Lehmann's bounds on three ¹Σ⁺ levels of NH⁶⁺ at R = 2.5 bohr

Two electrons move in the continuum around fixed nuclei: N and H are a distance R apart, where R = 2.5. In atomic units Ĥ = h₁ + h₂ + 1/r₁₂, with h = −∇²/2 − 7/r_N − 1/r_H. Energies omit the nuclear repulsion, 7/2.5 = 2.8. The point group is C∞v, of whose rotations about the z axis only multiples of 45° are used to sort the states. In the sector ¹Σ⁺ (totally symmetric), the levels are E₀ ≤ E₁ ≤ …, with each multiplet counted once. Enclose the lowest few together.

Energy bounds are rounded outwards (lower ones and ρ down, upper ones up), and certified gaps are rounded up. Heights above E₀ and their percentages come from the printed bounds.

The states of h below −2.8 are counted by the eigenvalues above 1 of its Birman–Schwinger kernel. Expanding that in 1300 Sturmians, with a bound on the rest, shows that eigenvalue number 15 is at most 0.934, so there are only 14: 6×σ + 3×π + δ. Gaussian orbitals |i⟩ approximate those, and 5×σ + 3×π + δ more, marked °, allow for correlation. Bounds on their residuals prove h ≥ Σ eᵢ|i⟩⟨i| − 2.8(1 − P), where P projects on all 27. These are the main ones used below, with their radius about the centre of charge, their mean inverse distance from each kind of centre (which shows where they sit) and their e:

orbital | √⟨r²⟩ | ⟨1/r_N⟩ | ⟨1/r_H⟩ | e
1σ | 0.398 | 7.00 | 0.40 | −24.902
2σ | 0.746 | 1.74 | 0.48 | −6.605
3σ | 1.05 | 1.76 | 0.34 | −6.465
4σ | 1.8 | 0.69 | 0.98 | −3.541
5σ | 1.8 | 0.78 | 0.37 | −3.089
6σ | 2.1 | 0.79 | 0.26 | −2.985
7σ° | 1.3 | 1.57 | 0.59 | −1.746

Without repulsion a configuration has its bare energy, the sum of its e. A state with an electron outside P is only known to lie above −24.902 − 2.8 = −27.702, a ceiling on every bound from these orbitals. Bazley's projection restores part of the repulsion: by Cauchy–Schwarz, 1/r₁₂ is at least the operator that is (Q r₁₂ Q)⁻¹ on a set Q of configurations and 0 elsewhere, so that replacement lowers every level.

Alone in Q, a configuration is lifted by 1/⟨r₁₂⟩, which is less than its true ⟨1/r₁₂⟩, while the others stay at their bare energies. The lowest few are:

sector | configuration | bare | ⟨r₁₂⟩ | bare + 1/⟨r₁₂⟩ | ⟨1/r₁₂⟩
¹Σ⁺ | (1σ)² | −24.902 − 24.902 = −49.804 | 0.3125 | −46.60 | 4.38
¹Σ⁺ | 1σ 2σ | −24.902 − 6.605 = −31.507 | 0.8042 | −30.26 | 1.72
¹Σ⁺ | 1σ 3σ | −24.902 − 6.465 = −31.367 | 0.8106 | −30.13 | 1.72
¹Σ⁺ | 1σ 4σ | −24.902 − 3.541 = −28.443 | 1.908 | −27.92 | 0.692
¹Σ⁺ | 1σ 5σ | −24.902 − 3.089 = −27.991 | 1.662 | −27.39 | 0.772
¹Σ⁺ | 1σ 6σ | −24.902 − 2.985 = −27.887 | 1.807 | −27.33 | 0.780
¹Σ⁺ | 1σ 7σ° | −24.902 − 1.746 = −26.648 | 1.128 | −25.76 | 1.53

That projection supplies a ρ ≤ Eₙ. Take the lowest n Ritz functions ψ of K correlated Gaussians, with upper bounds λ and residuals r = (Ĥ − λ)ψ. If their matrix of (Ĥ − x)(Ĥ − ρ) has k negative eigenvalues, then at least k levels lie between x and ρ, so Eₙ₋ₖ > x. That is Lehmann's bound. Even with half its kinetic energy, h is certified to stay above −52. So with T the electrons' kinetic energy and any s > 0, Ĥ + c ≥ (T + s)/2 for c = 104 + s/2. Dividing the product by Ĥ + c gives a weighted bound, in which (ρ + c)μ takes the place of ‖r‖² when x is near λ, for a certified μ ≥ 2⟨r|(T + s)⁻¹|r⟩. For comparison, "one by one" estimates the gap from applying that to single functions from the top down, each taking as its ρ the better of the result for the level above and Bazley's bound on it.

¹Σ⁺ has 11·12/2 (σ⊗σ) + 6·7/2 (π⊗π) + 2·3/2 (δ⊗δ) = 90 configurations. With Q made from the lowest orbitals:

orbitals | size of Q | E₀ ≥ | E₁ ≥ | E₂ ≥ | E₃ ≥
1 | 1 | −46.604 | −31.507 | −31.367 | −28.443
2 | 3 | −46.559 | −31.367 | −30.241 | −28.443
4 | 4 | −46.553 | −31.367 | −30.236 | −28.443
5 | 7 | −46.505 | −30.270 | −30.048 | −28.443
8 | 13 | −46.498 | −30.250 | −30.036 | −27.991
14 | 28 | −46.478 | −30.223 | −29.993 | −27.892
19 | 56 | −46.345 | −30.116 | −29.885 | −27.833
27 | 90 | −45.861 | −30.004 | −29.787 | −27.814

Take n = 3, ρ = −27.814, s = 20 and c = 114. In brackets is each Ritz value's gap to its weighted lower bound, with both rounded outwards:

K | λ₀ | λ₁ | λ₂ | seconds
12 | −45.497 (6.288) | −29.681 (17.554) | −29.377 (17.042) | 0.5
24 | −45.568 (0.185) | −29.925 (4.524) | −29.692 (2.526) | 1.1
48 | −45.580 (0.020) | −29.954 (0.256) | −29.742 (0.296) | 2.5
96 | −45.5814 (0.0012) | −29.956 (0.023) | −29.745 (0.036) | 5.7
192 | −45.58149 (0.00017) | −29.9568 (0.0041) | −29.7454 (0.0092) | 16
384 | −45.581504 (0.000021) | −29.95687 (0.00057) | −29.74553 (0.00085) | 81

At K = 384, the certified gaps compare with the estimates from the matrix's diagonal alone:

level | ‖r‖²/(ρ − λ) | unweighted gap | μ(ρ + c)/(ρ − λ) | weighted gap | one by one
E₀ | 13.2/17.767504 ≈ 0.74 | 0.76 | 3.96×10⁻⁶·86.186/17.767504 ≈ 1.9×10⁻⁵ | 0.000021 | 2.1×10⁻⁵
E₁ | 15.9/2.14287 ≈ 7.4 | 8.6 | 1.39×10⁻⁵·86.186/2.14287 ≈ 0.00056 | 0.00057 | 0.0056
E₂ | 16.7/1.93153 ≈ 8.6 | 7.6 | 1.88×10⁻⁵·86.186/1.93153 ≈ 0.00084 | 0.00085 | 0.00084

level | leading configurations (uncertified) | best enclosure | height above E₀
E₀ | (1σ)² over 99% | [−45.581525, −45.581504] | —
E₁ | 1σ 2σ 82%, 1σ 3σ 14% | [−29.95744, −29.95687] | [15.624064, 15.624655] (±0.0019%)
E₂ | 1σ 3σ 82%, 1σ 2σ 14% | [−29.74638, −29.74553] | [15.835124, 15.835995] (±0.0028%)